Ground-state bootstrap of a soft mode with two components

On the whole of ℝ², with ħ = 1, H = ½(p_x² + p_y²) + V and
  V = 0.5(x² + y²) + 0.25(x² + y²)² + 2x²y² + 0.25(x³ − 3xy²) + 3x.
Bound the ground energy E₀ on both sides.

Bounds, including derived ones, are rounded outwards (lower ones down, upper ones up). Widths, growth factors and percentages come from the printed numbers, and keep two significant digits.

Expanded, V = 0.25x⁴ + 2.5x²y² + 0.25y⁴ + 0.25x³ − 0.75xy² + 0.5x² + 0.5y² + 3x. The ground state is invariant under y → −y. The partial derivatives of V are
  V_x = x³ + 5xy² + 0.75x² − 0.75y² + x + 3
  V_y = 5x²y + y³ − 1.5xy + y
Stationarity, ⟨[H, O]⟩ = 0, gives
  O = xp_x: ⟨p_x²⟩ = ⟨x⁴⟩ + 5⟨x²y²⟩ + 0.75⟨x³⟩ − 0.75⟨xy²⟩ + ⟨x²⟩ + 3⟨x⟩
  O = yp_y: ⟨p_y²⟩ = 5⟨x²y²⟩ + ⟨y⁴⟩ − 1.5⟨xy²⟩ + ⟨y²⟩
  O = p_x: ⟨x³⟩ + 5⟨xy²⟩ + 0.75⟨x²⟩ − 0.75⟨y²⟩ + ⟨x⟩ + 3 = 0
So E₀ = ⟨ε⟩, with ε = 0.75x⁴ + 7.5x²y² + 0.75y⁴ + 0.625x³ − 1.875xy² + x² + y² + 4.5x.

Every state has ⟨O†O⟩ ≥ 0, and the ground state also has ⟨O†[H, O]⟩ ≥ 0, as O cannot lower its energy. For O = ∂_x + W, with a polynomial W, these are ⟨P⟩ ≥ 0 and ⟨N⟩ ≥ 0, where
  P = xV_x + W² − W_x, N = ½V_xx − 2WV_x + 0.5|∇W|², and likewise in the other variables.

From below:
  O = ∂_x + 1.5 + 0.8x − 0.4x² − 0.4y²: P₁ = 1.16x⁴ + 5.32x²y² + 0.16y⁴ + 0.11x³ − 1.39xy² + 0.44x² − 1.2y² + 6.2x + 1.45
  O = ∂_y + 1.1y − 1.8xy: P₂ = 8.24x²y² + y⁴ − 5.46xy² + 2.21y² + 1.8x − 1.1
  ε − 0.53P₁ − 0.48P₂ = 0.1352x⁴ + 0.7252x²y² + 0.1852y⁴ + 0.5667x³ + 1.4825xy² + 0.7668x² + 0.5752y² + 0.35x − 0.2405
This equals −0.303 + Σ vᵀGv, where the positive pivots of G's Gaussian elimination show that it is a sum of squares:
  v = (y², x², x, 1), G = [0.1852, 0.1416, 0.30725, 0.0741; 0.1416, 0.1352, 0.28335, 0.078; 0.30725, 0.28335, 0.6108, 0.175; 0.0741, 0.078, 0.175, 0.0625], pivots ≈ 0.19, 0.027, 0.014, 0.0025
  v = (xy, y), G = [0.442, 0.434; 0.434, 0.427], pivots ≈ 0.44, 8.6×10⁻⁴
Hence E₀ ≥ −0.303.

From above:
  O = ∂_x + 2.6x: N₃ = −5.2x⁴ − 26x²y² − 3.9x³ + 3.9xy² − 3.7x² + 2.5y² − 14.85x + 3.88
  O = ∂_y + 3.2y: N₄ = −32x²y² − 6.4y⁴ + 9.6xy² + 2.5x² − 4.9y² − 0.75x + 5.62
  −ε − 0.2N₃ − 0.2N₄ + 0.5V_x = 0.29x⁴ + 4.1x²y² + 0.53y⁴ + 0.655x³ + 1.675xy² − 0.385x² − 0.895y² − 0.88x − 0.4
This equals −0.95 + Σ vᵀGv:
  v = (y², x², x, 1), G = [0.53, 0.37, 0.4245, −0.5; 0.37, 0.29, 0.3275, −0.384; 0.4245, 0.3275, 0.383, −0.44; −0.5, −0.384, −0.44, 0.55], pivots ≈ 0.53, 0.032, 0.012, 0.038
  v = (xy, y), G = [3.36, 0.413; 0.413, 0.105], pivots ≈ 3.4, 0.054
Hence E₀ ≤ 0.95.

Give weight 1 to x and y and weight 2 to each momentum. Both conditions, for all O up to a total weight, and stationarity, for products of two such O, form a semidefinite program in the moments. Its least and greatest ⟨H⟩ bound E₀, and its duals are checked exactly. The width between the bounds is relative to the zero-point energy, E₀ − min V ≈ 2.74.

constraints | free moments | lower | upper | width | seconds
⟨V⟩ with position moments only | 8 | −2.9564 | none | — | 0.02
weight 2, without ⟨O†[H, O]⟩ ≥ 0 | 7 | −0.283 | none | — | 0.02
weight 2 (8 operators) | 10 | −0.283 | 0.47 | 0.27 | 0.03
weight 3 (16 operators) | 20 | −0.2181 | −0.2037 | 0.0053 | 0.04
weight 4 (30 operators) | 30 | −0.212700 | −0.21238 | 1.2×10⁻⁴ | 0.2
weight 5 (50 operators) | 48 | −0.21266278 | −0.21266255 | 8.4×10⁻⁸ | 0.7

Trial states give E₀ ≤ −0.158 (Hartree product) and E₀ ≤ −0.21266270 (44 oscillator states a variable). The bootstrap's upper bound passes the first at weight 3.

With constraints left out at weight 4, each bound's distance from the opposite end of the best interval, [−0.21266278, −0.21266270], grows by the factor in brackets:

restriction | lower | upper
momenta appear in no product | −0.223 (×280) | 0.43 (×2300)
no product of two momenta | −0.21277 (×2.9) | −0.21209 (×2.0)
no O above weight 2 mixes variables | −0.2219 (×250) | −0.161 (×180)
no O of weight 4 acts on x | −0.2138 (×30) | −0.2083 (×15)
no O of weight 4 acts on y | −0.2139 (×33) | −0.2081 (×16)

The same constraints bound other means. The further columns are uncertified.

mean of | certified at weight 4 | a loose optimum at weight 2, without ⟨O†[H, O]⟩ ≥ 0 | Hartree product state
x | [−1.06819, −1.06780] | −1.03 | −1.07
x² | [1.40130, 1.40192] | 1.34 | 1.40
y² | [0.17365, 0.17379] | 0.17 | 0.16
x²y² | [0.20152, 0.20167] | 0.18 | 0.22
x⁴ | [3.1951, 3.1966] | 3.03 | 3.13
p_x² | [1.00007, 1.00081] | 0.88 | 1.03

The covariance of x² and y² is in [−0.04212, −0.04166], so they are anticorrelated. O = y + 0.54xy + 0.08x²y + 0.04y³ has zero mean, ⟨O[H, O]⟩ ≤ 0.1889 and ⟨O²⟩ ≥ 0.0711, so E₁ − E₀ ≤ 2.657 (diagonalization gives 1.862). A Gaussian with variances 0.24 and 0.16, centred at (−1.1, 0), gives E₀ ≤ −0.1476, above the best upper bound by 2.4% of the zero-point energy.